The magnetization curve of the spin-½ Heisenberg ladder with unequal diagonals

Each cell n ∈ ℤ has spins aₙ and bₙ of length ½ (ħ = 1), and

H = H₀ − h Sᶻ_total, with H₀ = Σₙ [aₙ·aₙ₊₁ + bₙ·bₙ₊₁ + 0.25 aₙ·bₙ + 2 aₙ·bₙ₊₁ + 1.5 bₙ·aₙ₊₁].

Bound M, the ground state's Sᶻ per cell, for h ≥ 0.

Bounds on energies, M and h are rounded outwards (lower ones down, upper ones up). Widths come from the printed bounds.

Let e(h) be the ground-state energy per cell. At h = 1.5, the translates of

K = 0.65 a₁·a₂ + 0.35 a₂·a₃ + b₁·b₂ − 0.9 a₁·b₁ + 1.15 a₂·b₂ + 2 a₁·b₂ + 0.05 b₁·a₂ + 1.45 b₂·a₃ − 0.85 aᶻ₁ − 0.3 aᶻ₂ − 0.35 aᶻ₃ − 1.5 bᶻ₂

add up to H. The lowest sectors of K begin at −1.961 for total Sᶻ = −3/2 (5 states), −2.3971 for −½ (10), −2.395 for ½ (10) and −2.392 for 3/2 (5). So e(1.5) ≥ −2.398.

Below, L ≤ e comes in the same way from clusters of up to eleven spins, with optimized weights. These are separate certificates, which are not printed, and L(1.5) = −2.083 improves on the bound from K. A matrix-product state with ⟨H₀⟩ ≤ ε and magnetization m (both rounded safely) gives e ≤ U = ε − hm, rounded up. Reversing all spins shows that M ≥ 0 for h > 0. A ground state at h is a trial state at h′, so (h′ − h)M ≤ U(h) − L(h′), and the best h′ on each side gives the last column. A cluster certificate proves M = 1 for h > 5.501.

h | ε | m | U | L | proved M
0 | −1.9267 | 0 | −1.9267 | −1.974 | within ±0.095
0.5 | −1.9267 | 0 | −1.9267 | −1.985 | 0 to 0.16
1 | −1.8598 | 0.0875 | −1.9473 | −2.021 | 0 to 0.24
1.5 | −1.7658 | 0.1628 | −2.01 | −2.083 | 0.02 to 0.30
2 | −1.6326 | 0.2388 | −2.1102 | −2.178 | 0.08 to 0.38
2.5 | −1.4514 | 0.3192 | −2.2494 | −2.31 | 0.16 to 0.46
3 | −1.2128 | 0.4059 | −2.4305 | −2.484 | 0.25 to 0.55
3.5 | −0.9081 | 0.4996 | −2.6567 | −2.704 | 0.34 to 0.64
4 | −0.538 | 0.5983 | −2.9312 | −2.972 | 0.45 to 0.72
4.5 | −0.1191 | 0.6968 | −3.2547 | −3.287 | 0.56 to 0.80
5 | 0.3644 | 0.7985 | −3.6281 | −3.654 | 0.68 to 0.87
5.5 | 1.43751 | 1 | −4.06249 | −4.06251 | 0.81 to 1
6 | 1.4375 | 1 | −4.5625 | −4.5625 | 1

The trial states stay at m ≈ 0 from h = 0 to 0.5, but with U − L up to 0.0583 there, M is held only loosely. The trial state at h = 0 has, averaged over n, ⟨aₙ·aₙ₊₁⟩ = −0.279, ⟨bₙ·bₙ₊₁⟩ = −0.279, ⟨aₙ·bₙ⟩ = 0.225, ⟨aₙ·bₙ₊₁⟩ = −0.490 and ⟨bₙ·aₙ₊₁⟩ = −0.297.

At h = 0.5, the rows 0 and 1.5 give (−1.974 + 1.9267)/0.5 ≤ M ≤ (−1.9267 + 2.083)/1. That interval depends on the cluster (a run of sites in the order a₁, b₁, a₂, …) as follows. The row a₁…a₃ beats the −2.398 of K on the same cluster, because K has simple weights in place of the optimal ones.

best of up to three clusters of each length, by the sum of both L | L(0) | L(1.5) | M(0.5) | width, as a part of saturation | time
a₁…b₂ | −2.847 | −2.847 | 0 to 0.93 | 93% | 0.05 s
a₁…a₃ | −2.272 | −2.394 | 0 to 0.47 | 47% | 0.1 s
a₁…b₃ | −2.066 | −2.208 | 0 to 0.29 | 29% | 0.08 s
a₁…a₄ | −2.064 | −2.184 | 0 to 0.26 | 26% | 0.2 s
a₁…b₄ | −2.064 | −2.131 | 0 to 0.21 | 21% | 0.8 s
a₁…a₅ | −2.021 | −2.123 | 0 to 0.20 | 20% | 2 s
a₁…b₅ | −1.975 | −2.094 | 0 to 0.17 | 17% | 4 s
first table (up to 11 spins) | −1.974 | −2.083 | 0 to 0.16 | 16% | 13 s

The rounded table can't prove an exactly flat plateau, but it limits how wide one can be. A state of magnetization M has ⟨H₀⟩ ≥ L + hM for every row of the first table. To be a ground state it must lie at or below every trial energy, which is possible only between the fields listed here for chosen values of M.

M | ⟨H₀⟩ ≥ | lowest h | highest h
0 | −1.974 | 0 | (−1.7658 + 1.974)/0.1628 ≤ 1.28
1/2 | −0.954 | (−0.954 + 1.4514)/(0.5 − 0.3192) ≥ 2.75 | (−0.538 + 0.954)/(0.5983 − 0.5) ≤ 4.24